Raising a lower bound with many small moment matrices: 6 electrons in 5 orbitals of dioxirane with its O2–O3 bond stretched to 1.80 Å

Dioxirane (CH₂O₂, SMILES C1OO1, with its heavy atoms numbered from the left), with its O2–O3 bond stretched from 1.40 to 1.80 Å. Bond lengths in Å: C–O2, C–O3 1.38. We keep 6 electrons in 5 localized RHF/cc-pVDZ orbitals, and freeze the other 18. Filled in the mean field: 1 = σ(C–O2), 2 = σ(C–O2–O3), 3 = p(O2). Empty: 4 = σ*(O2–O3), 5 = σ*(C–O2).

Let a_p and b_p remove an up and a down electron from orbital p, and E_pq = a_p†a_q + b_p†b_q. Then H = Σ h_pq E_pq + ½ Σ (pq|rs) (E_pq E_rs − δ_qr E_ps) is defined by these rounded integrals, with h_pq = h_qp and (pq|rs) = (qp|rs) = (rs|pq). Any others are set to zero. That can drop small repulsion integrals, apart from their mean field, which we add to h. With that and the rounding, this H is only a model of the active space. Energies are in millihartree.
h11 = −3954, h22 = −3408, h33 = −3607, h44 = −2879, h55 = −2656, h12 = −381, h14 = 51, h15 = 507, h24 = −642, h25 = 76, h45 = 174
(11|11) = 803, (11|22) = 518, (11|33) = 660, (11|44) = 502, (11|55) = 655, (22|22) = 614, (22|33) = 505, (22|44) = 571, (22|55) = 495, (33|33) = 790, (33|44) = 524, (33|55) = 542, (44|44) = 607, (44|55) = 453, (55|55) = 645
(12|12) = 43, (13|13) = 55, (14|14) = 39, (15|15) = 152, (23|23) = 22, (24|24) = 198, (25|25) = 36, (34|34) = 22, (35|35) = 24, (45|45) = 27
(11|12) = 63, (11|14) = −23, (11|15) = −120, (11|24) = 154, (11|25) = 6, (11|45) = −31, (22|12) = 34, (22|14) = 33, (22|15) = −38, (22|25) = −19, (22|45) = −10, (33|12) = 25, (33|14) = −35, (33|15) = −165, (33|24) = 188, (33|25) = −32, (33|45) = −49, (44|12) = −2, (44|14) = 15, (44|15) = −80, (44|25) = −44, (44|45) = −3, (55|12) = 71, (55|14) = 5, (55|15) = −19, (55|24) = 95, (55|25) = 26, (55|45) = −26
(12|14) = 22, (12|15) = 13, (12|24) = 24, (12|25) = 8, (12|45) = −18, (13|23) = 10, (13|35) = −28, (14|15) = 23, (14|24) = −43, (14|25) = −9, (14|45) = −3, (15|24) = −83, (15|25) = 44, (15|45) = 24, (23|34) = 20, (23|35) = −9, (24|25) = −7, (24|45) = −54, (25|45) = 12, (34|35) = −7

E₀ is the lowest energy of this finite-basis H for 6 electrons with total spin 0. ⟨H⟩ is linear in the moments γ_pq = ⟨E_pq⟩ and Γ(pq|rs) = ⟨E_pq E_rs⟩ − δ_qr γ_ps, the spin-free one- and two-electron reduced density matrices (RDMs). As H is real, we can take the state to be real, with γ_pq = γ_qp and Γ(pq|rs) = Γ(rs|pq) = Γ(qp|sr). Minimizing ⟨H⟩ over all values of the moments that meet a chosen set of necessary conditions is a semidefinite program, and gives a lower bound (the variational 2-RDM method, or bootstrap).

Our operators are the excitations E_pq, the triplet excitations M_pq = √6 b_p†a_q, the singlet pairs S_pq = b_q a_p + b_p a_q, the triplet pairs T_pq = √6 a_q a_p, the hole pairs S† and T†, and c_p = √2 a_p and c†. The square roots only clear fractions. Averaging a state over all directions of its spin leaves γ and Γ unchanged, so we always do so, for trial states too. Then γ and Γ determine the averages of our operators' products, through ⟨a_p†a_q⟩ = γ_pq/2, ⟨a_p†b_r†b_s a_q⟩ = [2Γ(pq|rs) + Γ(ps|rq)]/6 and ⟨a_p†a_r†a_s a_q⟩ = [Γ(pq|rs) − Γ(ps|rq)]/6, and the same with a and b exchanged.

The N-representability conditions that we impose are:
- Sum rules, two for the number of electrons and one for the total spin: Σ γ_pp = 6, Σ_r Γ(pq|rr) = 5γ_pq and Σ_r Γ(pr|rq) = −γ_pq.
- The square O†O has ⟨O†O⟩ ≥ 0 for every real combination O of the operators in a chosen basis, so that their moment matrix ⟨A†B⟩ is positive semidefinite. It has a block for each type of operator, and the constant 1 counts as type E. Complete blocks give the P (S, T), Q (S†, T†) and G (E, M) conditions.

For a cubic operator O, the three-body terms cancel in the anticommutator {O†, O} = O†O + OO†, which we take as its square. So ⟨{O†, O}⟩ ≥ 0 is one more condition on the same moments (Erdahl). Cubic operators in the basis get blocks of their own, with entries ⟨{A†, B}⟩. The blocks Ec and Ma hold the products E_pq c_r (spin 1/2) and M_pq a_r (spin 3/2), and if complete they give the T2 condition. Sc and Ta hold S_pq c_r (spin 1/2) and T_pq a_r (spin 3/2), and give T1. Not all are independent, as S_pq c_r + S_qr c_p + S_rp c_q = 0.

This H is small enough to diagonalize, so we do that first. To make a trial state, we take the main kets of the exact lowest state, and optimize and round their amplitudes. This trial state, which we don't normalize, gives an upper bound. In its kets, pq creates the singlet pair a_p†b_q† + a_q†b_p†, and pp creates a_p†b_p†.
ψ = 1000|11 22 33⟩ − 207|11 33 44⟩ − 97|12 33 44⟩ − 70|22 33 55⟩ − 56|22 33 44⟩ + 42|15 24 33⟩ + 32|14 22 33⟩ − 27|11 22 44⟩ + 23|33 44 55⟩ + 17|14 25 33⟩ + 17|15 22 33⟩ − 16|11 25 33⟩ + 16|12 33 55⟩ − 16|22 33 45⟩ − 14|11 22 55⟩ − 11|11 33 55⟩ + 9|11 22 45⟩ − 7|11 33 45⟩ − 7|15 33 44⟩ − 5|14 33 55⟩ − 5|24 33 55⟩ + 3|11 44 55⟩ + 3|15 22 44⟩ + 3|25 33 44⟩
Its energy is U ≈ −13315.844, and its correlation energy, counted from its first ket, is 77. The orbitals hold 1.96, 1.90, 2.00, 0.13 and 0.02 electrons, each rounded separately. By the gap we mean U minus the lower bound, and by a gain or loss a rise or fall of the lower bound. We also use E₀ to judge our progress and decide when to stop.

We start with every linear and quadratic operator in the basis. The bound is then −13318.342.

Small matrices are cheaper than large ones, so instead of enlarging that basis we now choose small sets of operators of one type, and require each set's own moment matrix to be positive semidefinite. Sets may overlap. A step can start a new set, extend one, or merge two, and its cost is the number of new entries below the diagonal. At each step we look for moves that would rule out the current minimizer, and shortlist them by cheap estimates that use ψ. We try each candidate by solving again, and keep the one that gains most for its cost. Those that we show or work through are picked afterwards: the best of each sort of move, and a random sample of the others. Choices are made before rounding, and ties or very near ties are broken arbitrarily. Gains, losses and computed bounds follow from the rounded gaps, so a very small gain or loss shows as zero. Moments, matrix entries, weights and other diagnostics are each rounded from unrounded values, so they can disagree in the last digits, or show as zero when small. Numbers are computed in floating point unless they are called proved. Proved bounds are rounded outwards, and the windows between them come from the printed numbers, as do percentages. By the minimizer we mean the optimal moments, taken near their analytic centre if they aren't unique.

Steps 1 to 5, showing only what we keep:
step | gap | choice | cost | gain
1 | 2.498 | start {M21a2, M42a5} | 1 | 0.045
2 | 2.453 | add M54a5 to {M21a2, M42a5} | 2 | 0.082
3 | 2.371 | start {M32a3, M33a4} | 1 | 0.035
4 | 2.336 | start {M12a4, M44a5, M51a4, M52a5} | 6 | 0.180
5 | 2.156 | add M41a2 to {M12a4, M44a5, M51a4, M52a5} | 4 | 0.046

The dual solution is a certificate: it writes ⟨H⟩ as the bound plus nonnegative terms, such as weighted squares. A term's slack is its value in ψ, so the slacks add up to the gap and show where the bound, or ψ, falls short. In a tight certificate, an operator's square can therefore have a large weight only if the operator nearly annihilates ψ. A certificate's split into squares isn't unique, so squares that we quote in different places can come from different splits.

Step 6. The gap is 2.110. We try 21 candidates, and show 8.
Slack in each block or other part of the certificate, leaving out any that rounds to zero: E 0.96, M 0.24, S 0.06, S† 0.29, T† 0.37, Ma 0.19.
Terms with most slack, taking at most one from each block: the square of E24 − 0.56 E22 − 0.48 E15 + 0.84 + … with weight 157 has 0.5; the square of T15† + 0.63 T24† + 0.62 T25† − 0.39 T14† + … with weight 63 has 0.28; the square of M24 + 0.76 M55 + 0.65 M44 + 0.56 M11 + … with weight 28 has 0.16.
The minimizer has Γ(44|55) = 0.016 (0.008 in ψ). For A = M41a5, B = M44a5 and C = M42a5,
⟨{A†, A}⟩ = 3γ44 − 2Γ(11|44) + Γ(11|55) − Γ(14|41) − Γ(15|51) − 2Γ(44|55) − Γ(45|54) = 0.0675
⟨{A†, B}⟩ = −3Γ(14|44) + Γ(14|55) − Γ(15|54) = 0.0150, ⟨{B†, B}⟩ = 3γ44 − 3Γ(44|44) − Γ(44|55) − 2Γ(45|54) = 0.013
⟨{A†, C}⟩ = −2Γ(12|44) + Γ(12|55) − Γ(14|42) − Γ(15|52) = −0.1440, ⟨{B†, C}⟩ = −3Γ(24|44) + Γ(24|55) − Γ(25|54) = −0.009, ⟨{C†, C}⟩ = 3γ44 − 2Γ(22|44) + Γ(22|55) − Γ(24|42) − Γ(25|52) − 2Γ(44|55) − Γ(45|54) = 0.317
So O = A − 0.6B + 0.4C has ⟨{O†, O}⟩ = −0.0060, against 0.0037 in ψ.
candidate | a violated O | ⟨{O†, O}⟩ | in ψ | cost | gain
merge {M21a2, M42a5, M54a5} and {M12a4, M41a2, M44a5, M51a4, M52a5} | M52a5 + 0.8 M44a5 − 0.6 M12a4 − 0.4 M54a5 − 0.2 M51a4 − 0.01 M41a2 | −0.00079 | 0.0040 | 15 | 0.097
merge {M21a2, M42a5, M54a5} and {M32a3, M33a4} | M21a2 + 0.9 M32a3 + 0.5 M54a5 + 0.4 M33a4 + 0.2 M42a5 | −0.0020 | 0.0028 | 6 | 0.043
add M31a3 to {M21a2, M42a5, M54a5} | M21a2 + 0.5 M54a5 + 0.4 M31a3 + 0.17 M42a5 | −0.00059 | 0.0024 | 3 | 0.016
add M32a3 to {M21a2, M42a5, M54a5} | M21a2 + 0.7 M32a3 + 0.5 M54a5 + 0.2 M42a5 | −0.0013 | 0.0028 | 3 | 0.032
add M11a2 to {M12a4, M41a2, M44a5, M51a4, M52a5} | M11a2 − 0.6 M12a4 − 0.4 M52a5 | −0.0022 | 0.0010 | 5 | 0.012
start {M33a4, M33a5} | M33a4 + 0.7 M33a5 | −0.00030 | 0 | 1 | 0.000
start {M41a5, M42a5, M44a5} | M41a5 − 0.6 M44a5 + 0.4 M42a5 | −0.0060 | 0.0037 | 3 | 0.033
start {S22c1, S25c1, S44c5} | S25c1 + 0.05 S44c5 + 0.02 S22c1 | −0.0012 | 0.0023 | 3 | 0.012
We start {M41a5, M42a5, M44a5}.

Step 7. The gap is 2.077. We try 19 candidates, and show 8.
The minimizer has Γ(11|25) = −0.068 (−0.058 in ψ; coefficient 12 in ⟨H⟩, counting every term with this moment) and Γ(11|15) = 0.039 (0.034 in ψ; coefficient −240 in ⟨H⟩). For A = M11a2, B = M11a5 and C = M12a5,
⟨{A†, A}⟩ = 3γ11 − 3Γ(11|11) − Γ(11|22) − 2Γ(12|21) = 0.0122
⟨{A†, B}⟩ = −Γ(11|25) − 2Γ(12|51) = 0.0033, ⟨{B†, B}⟩ = 3γ11 − 3Γ(11|11) − Γ(11|55) − 2Γ(15|51) = 0.058
⟨{A†, C}⟩ = 3Γ(11|15) + Γ(12|25) − Γ(15|22) = 0.0268, ⟨{B†, C}⟩ = −3Γ(11|12) + Γ(12|55) − Γ(15|52) = −0.112, ⟨{C†, C}⟩ = 3γ11 − 2Γ(11|22) − 2Γ(11|55) − Γ(12|21) − Γ(15|51) + Γ(22|55) − Γ(25|52) = 0.272
So O = A − 0.9B − 0.5C has ⟨{O†, O}⟩ = −0.0064, against 0.0031 in ψ.
candidate | a violated O | ⟨{O†, O}⟩ | in ψ | cost | gain
merge {M21a2, M42a5, M54a5} and {M12a4, M41a2, M44a5, M51a4, M52a5} | M52a5 + 0.8 M44a5 − 0.5 M12a4 − 0.5 M54a5 − 0.2 M51a4 − 0.01 M41a2 | −0.0017 | 0.0045 | 15 | 0.102
add M12a5 to {M21a2, M42a5, M54a5} | M21a2 + 0.9 M54a5 + 0.2 M42a5 − 0.1 M12a5 | −0.00090 | 0.0016 | 3 | 0.018
add M51a5 to {M21a2, M42a5, M54a5} | M51a5 − 0.8 M21a2 − 0.6 M54a5 | −0.0032 | 0.0042 | 3 | 0.027
add M52a5 to {M21a2, M42a5, M54a5} | M21a2 + 0.4 M54a5 + 0.17 M42a5 − 0.1 M52a5 | −0.00050 | 0.0020 | 3 | 0.022
add M11a4 to {M12a4, M41a2, M44a5, M51a4, M52a5} | M52a5 + 0.7 M44a5 − 0.5 M12a4 − 0.3 M11a4 − 0.2 M51a4 − 0.04 M41a2 | −0.0017 | 0.0021 | 5 | 0.035
add M12a5 to {M12a4, M41a2, M44a5, M51a4, M52a5} | M52a5 − 0.6 M12a4 + 0.5 M44a5 − 0.2 M51a4 − 0.07 M12a5 − 0.03 M41a2 | −0.0011 | 0.0023 | 5 | 0.037
start {M11a2, M11a5, M12a5} | M11a2 − 0.9 M11a5 − 0.5 M12a5 | −0.0064 | 0.0031 | 3 | 0.048
start {M21a2, M21a4, M41a5, M42a5} | M21a2 + M41a5 + 0.6 M42a5 + 0.1 M21a4 | −0.0044 | 0.0035 | 6 | 0.023
We start {M11a2, M11a5, M12a5}.

Step 8. The gap is 2.029. We try 20 candidates, and show 5.
The minimizer has Γ(55|55) = 0.0135 (0.0118 in ψ) and γ45 = 0.0173 (0.0157 in ψ; coefficient 348 in ⟨H⟩). For A = M51a5, B = M41a5, C = M54a5 and D = M52a4,
⟨{A†, A}⟩ = 3γ55 − Γ(11|55) − 2Γ(15|51) − 3Γ(55|55) = 0.0080
⟨{A†, B}⟩ = 3γ45 − 2Γ(11|45) − Γ(14|51) − 3Γ(45|55) = 0.0235, ⟨{B†, B}⟩ = 3γ44 − 2Γ(11|44) + Γ(11|55) − Γ(14|41) − Γ(15|51) − 2Γ(44|55) − Γ(45|54) = 0.069
⟨{A†, C}⟩ = −Γ(14|55) − 2Γ(15|54) = 0.0071, ⟨{B†, C}⟩ = −3Γ(14|54) = 0.012, ⟨{C†, C}⟩ = 3γ55 − Γ(44|55) − 2Γ(45|54) − 3Γ(55|55) = 0.011
⟨{A†, D}⟩ = Γ(12|54) − Γ(14|52) = 0.0102, ⟨{B†, D}⟩ = 0, ⟨{C†, D}⟩ = Γ(24|45) − Γ(25|44) + 3Γ(25|55) = −0.002, ⟨{D†, D}⟩ = 3γ55 + Γ(22|44) − 2Γ(22|55) − Γ(24|42) − Γ(25|52) − 2Γ(44|55) − Γ(45|54) = 0.08
So O = A − 0.3B − 0.3C − 0.1D has ⟨{O†, O}⟩ = −0.0024, against 0.0028 in ψ.
candidate | a violated O | ⟨{O†, O}⟩ | in ψ | cost | gain
merge {M21a2, M42a5, M54a5} and {M32a3, M33a4} | M32a3 + 0.8 M21a2 + 0.7 M33a4 + 0.1 M42a5 | −0.0022 | 0.0026 | 6 | 0.051
add M32a3 to {M21a2, M42a5, M54a5} | M21a2 + 0.7 M32a3 + 0.4 M54a5 + 0.16 M42a5 | −0.0021 | 0.0024 | 3 | 0.039
add M22a4 to {M12a4, M41a2, M44a5, M51a4, M52a5} | M52a5 + 0.6 M22a4 − 0.5 M12a4 + 0.5 M44a5 − 0.2 M51a4 − 0.07 M41a2 | −0.0019 | 0.0011 | 5 | 0.027
add M33a5 to {M11a2, M11a5, M12a5} | M11a5 − M33a5 − 0.9 M11a2 + 0.5 M12a5 | −0.0038 | 0.0024 | 3 | 0.018
start {M41a5, M51a5, M52a4, M54a5} | M51a5 − 0.3 M41a5 − 0.3 M54a5 − 0.1 M52a4 | −0.0024 | 0.0028 | 6 | 0.024
We add M32a3 to {M21a2, M42a5, M54a5}.

Step 9. The gap is 1.990. We try 19 candidates, and show 8.
The minimizer has Γ(44|55) = 0.016 (0.008 in ψ) and Γ(11|44) = 0.207 (0.204 in ψ). For A = M41a5, B = M42a5, C = M44a5 and D = M41a2,
⟨{A†, A}⟩ = 3γ44 − 2Γ(11|44) + Γ(11|55) − Γ(14|41) − Γ(15|51) − 2Γ(44|55) − Γ(45|54) = 0.06844
⟨{A†, B}⟩ = −2Γ(12|44) + Γ(12|55) − Γ(14|42) − Γ(15|52) = −0.1439, ⟨{B†, B}⟩ = 3γ44 − 2Γ(22|44) + Γ(22|55) − Γ(24|42) − Γ(25|52) − 2Γ(44|55) − Γ(45|54) = 0.3190
⟨{A†, C}⟩ = −3Γ(14|44) + Γ(14|55) − Γ(15|54) = 0.0127, ⟨{B†, C}⟩ = −3Γ(24|44) + Γ(24|55) − Γ(25|54) = −0.0123, ⟨{C†, C}⟩ = 3γ44 − 3Γ(44|44) − Γ(44|55) − 2Γ(45|54) = 0.015
⟨{A†, D}⟩ = Γ(11|25) − Γ(12|51) − Γ(24|45) − 2Γ(25|44) = −0.108, ⟨{B†, D}⟩ = Γ(12|25) + Γ(14|45) − Γ(15|22) + 2Γ(15|44) = −0.080, ⟨{C†, D}⟩ = Γ(14|25) − Γ(15|24) = −0.138, ⟨{D†, D}⟩ = 3γ44 + Γ(11|22) − 2Γ(11|44) − Γ(12|21) − Γ(14|41) − 2Γ(22|44) − Γ(24|42) = 5.55
So O = A + 0.44B − 0.3C + 0.02D has ⟨{O†, O}⟩ = −0.0013, against 0.0027 in ψ.
candidate | a violated O | ⟨{O†, O}⟩ | in ψ | cost | gain
merge {M12a4, M41a2, M44a5, M51a4, M52a5} and {M11a2, M11a5, M12a5} | M11a5 − 0.8 M11a2 − 0.7 M52a5 + 0.6 M12a5 + 0.2 M51a4 | −0.0030 | 0.0031 | 15 | 0.088
merge {M11a2, M11a5, M12a5} and {M21a2, M32a3, M42a5, M54a5} | M21a2 + 0.7 M54a5 − 0.4 M11a5 + 0.3 M32a3 − 0.2 M12a5 + 0.2 M42a5 | −0.0031 | 0.0027 | 12 | 0.087
add M12a5 to {M12a4, M41a2, M44a5, M51a4, M52a5} | M52a5 − 0.8 M12a4 + 0.4 M44a5 − 0.2 M51a4 − 0.1 M12a5 − 0.04 M41a2 | −0.0011 | 0.0021 | 5 | 0.039
add M22a5 to {M12a4, M41a2, M44a5, M51a4, M52a5} | M52a5 − 0.9 M12a4 + 0.4 M44a5 − 0.2 M51a4 − 0.1 M22a5 − 0.04 M41a2 | −0.00088 | 0.0021 | 5 | 0.020
add M33a5 to {M41a5, M42a5, M44a5} | M41a5 − 0.6 M33a5 − 0.6 M44a5 + 0.4 M42a5 | −0.0016 | 0.0037 | 3 | 0.016
add M41a2 to {M41a5, M42a5, M44a5} | M41a5 + 0.44 M42a5 − 0.3 M44a5 + 0.02 M41a2 | −0.0013 | 0.0027 | 3 | 0.020
add M51a5 to {M41a5, M42a5, M44a5} | M41a5 − M51a5 − 0.5 M44a5 + 0.3 M42a5 | −0.0052 | 0.0071 | 3 | 0.028
start {M41a5, M51a5, M52a4} | M51a5 − 0.3 M41a5 − 0.1 M52a4 | −0.0016 | 0.0025 | 3 | 0.013
We add M51a5 to {M41a5, M42a5, M44a5}.

Step 10. The gap is 1.962. We try 21 candidates, and show 7.
candidate | a violated O | ⟨{O†, O}⟩ | in ψ | cost | gain
merge {M12a4, M41a2, M44a5, M51a4, M52a5} and {M41a5, M42a5, M44a5, M51a5} | M41a5 − 0.5 M51a5 + 0.4 M42a5 + 0.1 M51a4 + 0.03 M41a2 | −0.0026 | 0.0031 | 12 | 0.077
merge {M21a2, M32a3, M42a5, M54a5} and {M41a5, M42a5, M44a5, M51a5} | M51a5 − 0.6 M54a5 − 0.5 M21a2 − 0.1 M41a5 + 0.1 M44a5 | −0.0018 | 0.0036 | 9 | 0.026
add M11a4 to {M12a4, M41a2, M44a5, M51a4, M52a5} | M52a5 − 0.6 M12a4 + 0.6 M44a5 − 0.3 M11a4 − 0.2 M51a4 − 0.05 M41a2 | −0.0012 | 0.0020 | 5 | 0.032
add M11a5 to {M12a4, M41a2, M44a5, M51a4, M52a5} | M52a5 − 0.8 M12a4 + 0.5 M44a5 − 0.2 M51a4 + 0.1 M11a5 − 0.03 M41a2 | −0.00086 | 0.0021 | 5 | 0.025
add M12a5 to {M12a4, M41a2, M44a5, M51a4, M52a5} | M52a5 − 0.7 M12a4 + 0.4 M44a5 − 0.2 M51a4 − 0.1 M12a5 − 0.03 M41a2 | −0.0012 | 0.0022 | 5 | 0.044
start {M11a2, M12a4, M21a4, M51a4} | M12a4 − 0.8 M11a2 + 0.2 M21a4 + 0.07 M51a4 | −0.0017 | 0.0018 | 6 | 0.006
start {M12a5, M21a4, M22a5, M41a2} | M22a5 − 0.7 M21a4 − 0.4 M12a5 + 0.1 M41a2 | −0.0043 | 0.0019 | 6 | 0.060
We start {M12a5, M21a4, M22a5, M41a2}.

Step 11. The gap is 1.902. We try 22 candidates, and show 8.
The minimizer has γ44 = 0.134 (0.130 in ψ) and Γ(25|52) = −0.0180 (−0.0155 in ψ; coefficient 36 in ⟨H⟩). For A = S25c4 and B = S55c4,
⟨{A†, A}⟩ = 4 − 2γ22 − 2γ44 − 2γ55 + Γ(22|44) + 2Γ(22|55) + 2Γ(25|52) + Γ(44|55) = 0.0014
⟨{A†, B}⟩ = −4γ25 + 2Γ(25|44) + 4Γ(25|55) = 0.136, ⟨{B†, B}⟩ = 8 − 4γ44 − 8γ55 + 4Γ(44|55) + 4Γ(55|55) = 7.40
So O = A − 0.02B has ⟨{O†, O}⟩ = −0.0011, against 0.0012 in ψ.
candidate | a violated O | ⟨{O†, O}⟩ | in ψ | cost | gain
merge {M12a4, M41a2, M44a5, M51a4, M52a5} and {M41a5, M42a5, M44a5, M51a5} | M41a5 + 0.4 M42a5 − 0.4 M51a5 + 0.1 M51a4 + 0.03 M41a2 | −0.0027 | 0.0031 | 12 | 0.100
add M12a5 to {M12a4, M41a2, M44a5, M51a4, M52a5} | M52a5 − 0.7 M12a4 + 0.5 M44a5 − 0.2 M51a4 − 0.1 M12a5 − 0.03 M41a2 | −0.0012 | 0.0023 | 5 | 0.032
add M51a4 to {M11a2, M11a5, M12a5} | M11a2 − 0.8 M11a5 − 0.4 M12a5 − 0.07 M51a4 | −0.0010 | 0.0016 | 3 | 0.018
add M52a4 to {M41a5, M42a5, M44a5, M51a5} | M41a5 − 0.8 M51a5 − 0.4 M44a5 + 0.34 M42a5 + 0.2 M52a4 | −0.0016 | 0.0038 | 4 | 0.017
add M24a5 to {M12a5, M21a4, M22a5, M41a2} | M22a5 − 0.75 M21a4 − 0.35 M12a5 + 0.1 M41a2 + 0.02 M24a5 | −0.0016 | 0.0026 | 4 | 0.036
add M33a5 to {M12a5, M21a4, M22a5, M41a2} | M22a5 − 0.7 M21a4 + 0.5 M33a5 − 0.4 M12a5 + 0.09 M41a2 | −0.0015 | 0.0021 | 4 | 0.043
start {S25c1, S44c2, S44c5} | S25c1 − 0.2 S44c2 + 0.05 S44c5 | −0.0019 | 0.0021 | 3 | 0.017
start {S25c4, S55c4} | S25c4 − 0.02 S55c4 | −0.0011 | 0.0012 | 1 | 0.005
We add M33a5 to {M12a5, M21a4, M22a5, M41a2}.

Step 12. The gap is 1.859. We try 21 candidates, and show 8.
candidate | a violated O | ⟨{O†, O}⟩ | in ψ | cost | gain
merge {M12a4, M41a2, M44a5, M51a4, M52a5} and {M41a5, M42a5, M44a5, M51a5} | M41a5 + 0.4 M42a5 − 0.4 M51a5 + 0.1 M51a4 + 0.03 M41a2 | −0.0026 | 0.0031 | 12 | 0.104
add M33a5 to {M32a3, M33a4} | M33a4 + 0.7 M32a3 + 0.7 M33a5 | −0.0042 | 0 | 2 | 0.027
add M12a5 to {M21a2, M32a3, M42a5, M54a5} | M54a5 + 0.7 M21a2 + 0.2 M42a5 − 0.1 M12a5 | −0.0013 | 0.0013 | 4 | 0.031
add M24a5 to {M12a5, M21a4, M22a5, M33a5, M41a2} | M22a5 − 0.74 M21a4 − 0.36 M12a5 + 0.1 M41a2 + 0.02 M24a5 | −0.0011 | 0.0022 | 5 | 0.056
add M42a5 to {M12a5, M21a4, M22a5, M33a5, M41a2} | M22a5 − 0.7 M21a4 − 0.36 M12a5 + 0.1 M41a2 + 0.1 M42a5 | −0.0012 | 0.0022 | 5 | 0.058
start {M11a2, M12a4, M21a2, M21a4} | M12a4 − 0.6 M11a2 + 0.4 M21a2 + 0.2 M21a4 | −0.0033 | 0.0022 | 6 | 0.026
start {M11a2, M12a4, M52a5} | M11a2 − 0.5 M12a4 − 0.4 M52a5 | −0.0023 | 0.0010 | 3 | 0.016
start {S25c4, S55c4} | S25c4 − 0.02 S55c4 | −0.00064 | 0.0012 | 1 | 0.002
We add M33a5 to {M32a3, M33a4}.

Step 13. The gap is 1.832. We try 19 candidates, and show 6.
The minimizer has Γ(55|55) = 0.0135 (0.0118 in ψ) and Γ(44|55) = 0.013 (0.008 in ψ). For A = M21a2, B = M54a5, C = M11a4 and D = M42a5,
⟨{A†, A}⟩ = 3γ22 − Γ(11|22) − 2Γ(12|21) − 3Γ(22|22) = 0.00766
⟨{A†, B}⟩ = 0, ⟨{B†, B}⟩ = 3γ55 − Γ(44|55) − 2Γ(45|54) − 3Γ(55|55) = 0.00868
⟨{A†, C}⟩ = −2Γ(12|24) − Γ(14|22) = −0.0016, ⟨{B†, C}⟩ = Γ(11|55) + 2Γ(15|51) = 0.0152, ⟨{C†, C}⟩ = 3γ11 − 3Γ(11|11) − Γ(11|44) − 2Γ(14|41) = 0.076
⟨{A†, D}⟩ = Γ(12|45) + 2Γ(15|42) = −0.0391, ⟨{B†, D}⟩ = −3Γ(24|54) = −0.0310, ⟨{C†, D}⟩ = 0, ⟨{D†, D}⟩ = 3γ44 − 2Γ(22|44) + Γ(22|55) − Γ(24|42) − Γ(25|52) − 2Γ(44|55) − Γ(45|54) = 0.322
So O = A + B − 0.2C + 0.2D has ⟨{O†, O}⟩ = −0.0012, against 0.0039 in ψ.
candidate | a violated O | ⟨{O†, O}⟩ | in ψ | cost | gain
merge {M12a4, M41a2, M44a5, M51a4, M52a5} and {M41a5, M42a5, M44a5, M51a5} | M41a5 + 0.4 M42a5 − 0.3 M51a5 + 0.1 M51a4 + 0.03 M41a2 | −0.0022 | 0.0033 | 12 | 0.097
add M21a5 to {M12a4, M41a2, M44a5, M51a4, M52a5} | M52a5 − 0.9 M12a4 + 0.4 M44a5 + 0.2 M21a5 − 0.2 M51a4 − 0.04 M41a2 | −0.0014 | 0.0014 | 5 | 0.025
add M11a4 to {M21a2, M32a3, M42a5, M54a5} | M21a2 + M54a5 − 0.2 M11a4 + 0.2 M42a5 | −0.0012 | 0.0039 | 4 | 0.025
add M51a5 to {M21a2, M32a3, M42a5, M54a5} | M51a5 − 0.7 M21a2 − 0.7 M54a5 | −0.0036 | 0.0038 | 4 | 0.037
add M24a5 to {M12a5, M21a4, M22a5, M33a5, M41a2} | M22a5 − 0.72 M21a4 − 0.36 M12a5 + 0.1 M41a2 + 0.02 M24a5 | −0.0011 | 0.0020 | 5 | 0.069
start {S25c4, S55c4} | S25c4 − 0.02 S55c4 | −0.0014 | 0.0012 | 1 | 0.013
We add M24a5 to {M12a5, M21a4, M22a5, M33a5, M41a2}.

Step 14. The gap is 1.763. We try 19 candidates, and show 6.
candidate | a violated O | ⟨{O†, O}⟩ | in ψ | cost | gain
merge {M12a4, M41a2, M44a5, M51a4, M52a5} and {M41a5, M42a5, M44a5, M51a5} | M41a5 + 0.4 M42a5 − 0.3 M51a5 + 0.1 M51a4 + 0.03 M41a2 | −0.0022 | 0.0033 | 12 | 0.103
merge {M11a2, M11a5, M12a5} and {M21a2, M32a3, M42a5, M54a5} | M54a5 + 0.5 M21a2 + 0.16 M42a5 − 0.1 M12a5 + 0.1 M32a3 | −0.0021 | 0.0012 | 12 | 0.074
add M12a5 to {M21a2, M32a3, M42a5, M54a5} | M54a5 + 0.5 M21a2 + 0.15 M42a5 − 0.1 M12a5 | −0.0020 | 0.0011 | 4 | 0.043
start {S22c5, S24c5, S25c1} | S25c1 + 0.4 S24c5 − 0.2 S22c5 | −0.0015 | 0.0035 | 3 | 0.011
start {S25c1, S44c1, S44c5} | S25c1 − 0.1 S44c1 + 0.05 S44c5 | −0.0019 | 0.0019 | 3 | 0.031
start {S25c4, S55c4} | S25c4 − 0.02 S55c4 | −0.0018 | 0.0012 | 1 | 0.017
We start {S25c4, S55c4}.

Step 15. The gap is 1.746. We try 20 candidates, and show 7.
candidate | a violated O | ⟨{O†, O}⟩ | in ψ | cost | gain
merge {M12a4, M41a2, M44a5, M51a4, M52a5} and {M41a5, M42a5, M44a5, M51a5} | M41a5 + 0.4 M42a5 − 0.4 M51a5 + 0.1 M51a4 + 0.02 M41a2 | −0.0025 | 0.0029 | 12 | 0.091
add M21a5 to {M12a4, M41a2, M44a5, M51a4, M52a5} | M52a5 − 0.9 M12a4 + 0.4 M44a5 + 0.2 M21a5 − 0.2 M51a4 − 0.04 M41a2 | −0.0013 | 0.0014 | 5 | 0.020
add M12a5 to {M21a2, M32a3, M42a5, M54a5} | M54a5 + 0.6 M21a2 + 0.2 M42a5 − 0.13 M12a5 | −0.0019 | 0.0014 | 4 | 0.033
add M51a5 to {M21a2, M32a3, M42a5, M54a5} | M51a5 − 0.7 M21a2 − 0.7 M54a5 | −0.0012 | 0.0038 | 4 | 0.019
start {M11a2, M12a4, M21a2, M21a4} | M12a4 − 0.5 M11a2 + 0.3 M21a2 + 0.2 M21a4 | −0.0026 | 0.0014 | 6 | 0.017
start {M11a2, M12a4, M42a4} | M11a2 − 0.8 M12a4 + 0.5 M42a4 | −0.0024 | 0.0027 | 3 | 0.004
start {M11a2, M22a4, M42a4} | M11a2 + 0.8 M42a4 + 0.7 M22a4 | −0.0054 | 0.0049 | 3 | 0.012
We add M12a5 to {M21a2, M32a3, M42a5, M54a5}.

Step 16. The gap is 1.713. We try 19 candidates, and show 6.
candidate | a violated O | ⟨{O†, O}⟩ | in ψ | cost | gain
merge {M12a4, M41a2, M44a5, M51a4, M52a5} and {M41a5, M42a5, M44a5, M51a5} | M41a5 − 0.6 M51a5 + 0.4 M42a5 + 0.1 M51a4 + 0.02 M41a2 | −0.0021 | 0.0029 | 12 | 0.082
merge {M41a5, M42a5, M44a5, M51a5} and {M12a5, M21a4, M22a5, M24a5, M33a5, M41a2} | (no short one found with round coefficients and a sizeable violation) | – | – | 24 | 0.117
add M12a5 to {M12a4, M41a2, M44a5, M51a4, M52a5} | M52a5 − 0.9 M12a4 + 0.5 M44a5 − 0.2 M51a4 − 0.07 M12a5 − 0.04 M41a2 | −0.0012 | 0.0019 | 5 | 0.022
add S11c2 to {S25c4, S55c4} | S25c4 − 0.02 S55c4 − 0.01 S11c2 | −0.00081 | 0.00073 | 2 | 0.014
start {M11a2, M12a4, M21a4} | M12a4 − 0.6 M11a2 + 0.2 M21a4 | −0.0016 | 0.0017 | 3 | 0.008
start {M11a2, M22a4, M42a4} | M11a2 + 0.9 M42a4 + 0.7 M22a4 | −0.0061 | 0.0046 | 3 | 0.013
We merge {M12a4, M41a2, M44a5, M51a4, M52a5} and {M41a5, M42a5, M44a5, M51a5}.

Step 17. The gap is 1.631. We try 19 candidates, and show 7.
candidate | a violated O | ⟨{O†, O}⟩ | in ψ | cost | gain
merge {M11a2, M11a5, M12a5} and {M12a5, M21a2, M32a3, M42a5, M54a5} | M21a2 + 0.8 M54a5 − 0.3 M11a5 − 0.2 M12a5 + 0.2 M32a3 + 0.2 M42a5 | −0.00080 | 0.0018 | 8 | 0.031
add M52a4 to {M11a2, M11a5, M12a5} | M11a2 − 0.8 M11a5 − 0.4 M12a5 − 0.1 M52a4 | −0.00074 | 0.0018 | 3 | 0.012
add M21a5 to {M12a5, M21a4, M22a5, M24a5, M33a5, M41a2} | M21a5 + 0.7 M22a5 − 0.2 M21a4 + 0.04 M24a5 | −0.0014 | 0.0011 | 6 | 0.026
add M21a5 to {M12a4, M41a2, M41a5, M42a5, M44a5, M51a4, M51a5, M52a5} | M12a4 − M52a5 − 0.4 M44a5 − 0.3 M21a5 + 0.2 M51a4 + 0.05 M41a2 | −0.0015 | 0.0014 | 8 | 0.083
add M22a5 to {M12a4, M41a2, M41a5, M42a5, M44a5, M51a4, M51a5, M52a5} | M12a4 − 0.9 M52a5 − 0.5 M51a5 + 0.2 M22a5 + 0.2 M51a4 + 0.05 M41a2 | −0.00074 | 0.0016 | 8 | 0.049
add S14c2 to {S25c4, S55c4} | S25c4 − 0.14 S14c2 − 0.02 S55c4 | −0.00055 | 0.0010 | 2 | 0.006
start {M11a2, M22a4, M42a4} | M11a2 + 0.9 M42a4 + 0.7 M22a4 | −0.0069 | 0.0046 | 3 | 0.021
We add M21a5 to {M12a4, M41a2, M41a5, M42a5, M44a5, M51a4, M51a5, M52a5}.

Step 18. The gap is 1.548. We try 19 candidates, and show 8.
Slack by part: E 0.74, M 0.14, S 0.09, S† 0.18, T† 0.21, Ma 0.19.
Terms with most slack: the square of E24 − 0.89 E15 − 0.57 E22 + 1.15 + … with weight 151 has 0.39; the square of T15† + 0.56 T25† + 0.23 T24† − 0.22 T14† + … with weight 50 has 0.13; the square of M24 + 0.65 M44 − 0.63 M14 − 0.55 M15 + … with weight 17 has 0.09.
The minimizer has Γ(11|25) = −0.0608 (−0.0582 in ψ; coefficient 12 in ⟨H⟩). For A = M11a2, B = M11a5, C = M12a5 and D = M52a4,
⟨{A†, A}⟩ = 3γ11 − 3Γ(11|11) − Γ(11|22) − 2Γ(12|21) = 0.01290
⟨{A†, B}⟩ = −Γ(11|25) − 2Γ(12|51) = 0.00128, ⟨{B†, B}⟩ = 3γ11 − 3Γ(11|11) − Γ(11|55) − 2Γ(15|51) = 0.05981
⟨{A†, C}⟩ = 3Γ(11|15) + Γ(12|25) − Γ(15|22) = 0.02336, ⟨{B†, C}⟩ = −3Γ(11|12) + Γ(12|55) − Γ(15|52) = −0.11487, ⟨{C†, C}⟩ = 3γ11 − 2Γ(11|22) − 2Γ(11|55) − Γ(12|21) − Γ(15|51) + Γ(22|55) − Γ(25|52) = 0.2724
⟨{A†, D}⟩ = Γ(11|45) + 2Γ(14|51) = 0.0192, ⟨{B†, D}⟩ = 0, ⟨{C†, D}⟩ = −3Γ(15|45) = 0.0213, ⟨{D†, D}⟩ = 3γ55 + Γ(22|44) − 2Γ(22|55) − Γ(24|42) − Γ(25|52) − 2Γ(44|55) − Γ(45|54) = 0.086
So O = A − 0.8B − 0.4C − 0.1D has ⟨{O†, O}⟩ = −0.00077, against 0.0018 in ψ.
candidate | a violated O | ⟨{O†, O}⟩ | in ψ | cost | gain
merge {M11a2, M11a5, M12a5} and {M12a5, M21a2, M32a3, M42a5, M54a5} | M21a2 + 0.8 M54a5 − 0.3 M11a5 − 0.2 M12a5 + 0.2 M32a3 + 0.2 M42a5 | −0.00077 | 0.0018 | 8 | 0.028
merge {M11a2, M11a5, M12a5} and {M12a5, M21a4, M22a5, M24a5, M33a5, M41a2} | (no short one found with round coefficients and a sizeable violation) | – | – | 10 | 0.029
add M22a5 to {M11a2, M11a5, M12a5} | M11a5 − 0.8 M11a2 + 0.4 M12a5 + 0.2 M22a5 | −0.00058 | 0.0024 | 3 | 0.008
add M51a4 to {M11a2, M11a5, M12a5} | M11a2 − 0.8 M11a5 − 0.4 M12a5 − 0.07 M51a4 | −0.0011 | 0.0016 | 3 | 0.019
add M52a4 to {M11a2, M11a5, M12a5} | M11a2 − 0.8 M11a5 − 0.4 M12a5 − 0.1 M52a4 | −0.00077 | 0.0018 | 3 | 0.013
add M51a2 to {M12a5, M21a4, M22a5, M24a5, M33a5, M41a2} | (no short one found with round coefficients and a sizeable violation) | – | – | 6 | 0.020
add S11c2 to {S25c4, S55c4} | S25c4 − 0.02 S55c4 − 0.01 S11c2 | −0.00077 | 0.00073 | 2 | 0.005
start {M11a2, M22a4, M42a4} | M11a2 + 0.9 M42a4 + 0.7 M22a4 | −0.0063 | 0.0046 | 3 | 0.013
We add M51a4 to {M11a2, M11a5, M12a5}.

Steps 19 to 32, showing only what we keep:
step | gap | choice | cost | gain
19 | 1.529 | add M24a5 to {M12a4, M21a5, M41a2, M41a5, M42a5, M44a5, M51a4, M51a5, M52a5} | 9 | 0.052
20 | 1.477 | merge {M12a5, M21a4, M22a5, M24a5, M33a5, M41a2} and {M12a4, M21a5, M24a5, M41a2, M41a5, M42a5, M44a5, M51a4, M51a5, M52a5} | 32 | 0.252
21 | 1.225 | add M14a5 to {M12a4, M12a5, M21a4, M21a5, M22a5, M24a5, M33a5, M41a2, M41a5, M42a5, M44a5, M51a4, M51a5, M52a5} | 14 | 0.152
22 | 1.073 | add M54a5 to {M12a4, M12a5, M14a5, M21a4, M21a5, M22a5, M24a5, M33a5, M41a2, M41a5, M42a5, M44a5, M51a4, M51a5, M52a5} | 15 | 0.124
23 | 0.949 | add M12a4 to {M11a2, M11a5, M12a5, M51a4} | 4 | 0.033
24 | 0.916 | add M21a2 to {M11a2, M11a5, M12a4, M12a5, M51a4} | 5 | 0.028
25 | 0.888 | add M11a2 to {M12a4, M12a5, M14a5, M21a4, M21a5, M22a5, M24a5, M33a5, M41a2, M41a5, M42a5, M44a5, M51a4, M51a5, M52a5, M54a5} | 16 | 0.050
26 | 0.838 | add M21a2 to {M11a2, M12a4, M12a5, M14a5, M21a4, M21a5, M22a5, M24a5, M33a5, M41a2, M41a5, M42a5, M44a5, M51a4, M51a5, M52a5, M54a5} | 17 | 0.056
27 | 0.782 | add M31a3 to {M11a2, M12a4, M12a5, M14a5, M21a2, M21a4, M21a5, M22a5, M24a5, M33a5, M41a2, M41a5, M42a5, M44a5, M51a4, M51a5, M52a5, M54a5} | 18 | 0.051
28 | 0.731 | add M51a2 to {M11a2, M12a4, M12a5, M14a5, M21a2, M21a4, M21a5, M22a5, M24a5, M31a3, M33a5, M41a2, M41a5, M42a5, M44a5, M51a4, M51a5, M52a5, M54a5} | 19 | 0.056
29 | 0.675 | add M11a4 to {M11a2, M12a4, M12a5, M14a5, M21a2, M21a4, M21a5, M22a5, M24a5, M31a3, M33a5, M41a2, M41a5, M42a5, M44a5, M51a2, M51a4, M51a5, M52a5, M54a5} | 20 | 0.037
30 | 0.638 | add M31a3 to {M32a3, M33a4, M33a5} | 3 | 0.004
31 | 0.634 | merge {M12a5, M21a2, M32a3, M42a5, M54a5} and {M11a2, M11a4, M12a4, M12a5, M14a5, M21a2, M21a4, M21a5, M22a5, M24a5, M31a3, M33a5, M41a2, M41a5, M42a5, M44a5, M51a2, M51a4, M51a5, M52a5, M54a5} | 17 | 0.013
32 | 0.621 | merge {M31a3, M32a3, M33a4, M33a5} and {M11a2, M11a4, M12a4, M12a5, M14a5, M21a2, M21a4, M21a5, M22a5, M24a5, M31a3, M32a3, M33a5, M41a2, M41a5, M42a5, M44a5, M51a2, M51a4, M51a5, M52a5, M54a5} | 19 | 0.018

We stop here to keep the program small. We end with 3 sets and 269 entries, for which the bound is −13316.447 and the gap is 0.603:
set | loss if removed
M11a2, M11a5, M12a4, M12a5, M21a2, M51a4 | 0.000
M11a2, M11a4, M12a4, M12a5, M14a5, M21a2, M21a4, M21a5, M22a5, M24a5, M31a3, M32a3, M33a4, M33a5, M41a2, M41a5, M42a5, M44a5, M51a2, M51a4, M51a5, M52a5, M54a5 | 1.795
S25c4, S55c4 | 0.000
Merging all the sets of each type would take 277 entries and leave a gap of 0.603.

Completing every cubic block would leave a gap of 0.051.

The sum-of-squares certificate for the conditions that we chose, rounded to rational numbers and verified in exact arithmetic, proves E₀ ≥ −13316.448. These are some of its main squares:
weight | operator | slack
251 | E15 − 0.66 E24 + 0.34 E22 − 0.93 + … | 0.23
112 | M54a5 + 0.39 M11a2 − 0.38 M52a5 − 0.37 M33a4 + … | 0.01
63 | M44a5 + 0.76 M33a5 − 0.58 M21a2 − 0.34 M21a5 + … | 0.01
51 | M12a4 + 0.61 M21a4 − 0.6 M11a2 + 0.58 M11a4 + … | 0.03
35 | M22a5 + 0.59 M41a5 + 0.44 M21a2 + 0.43 M42a5 + … | 0.02
17 | M51a5 − 0.83 M11a2 + 0.54 M21a2 − 0.52 M41a5 + … | 0.01
Since M12a4 puts an electron into the nearly full σ(C–O2), and its adjoint puts an electron into the nearly full σ(C–O2–O3), both nearly annihilate ψ, and its square averages to only 0.021 there.
Since M41a5 takes an electron from the nearly empty σ*(C–O2), and its adjoint puts an electron into the nearly full σ(C–O2), both nearly annihilate ψ, and its square averages to only 0.074 there.

With the trial state, we have proved −13316.448 ≤ E₀ ≤ −13315.844, a window of 0.604, or 0.78% of ψ's correlation energy. Our earlier diagonalization gave E₀ ≈ −13315.886, so the lower bound is off by 0.562 and the upper by 0.042.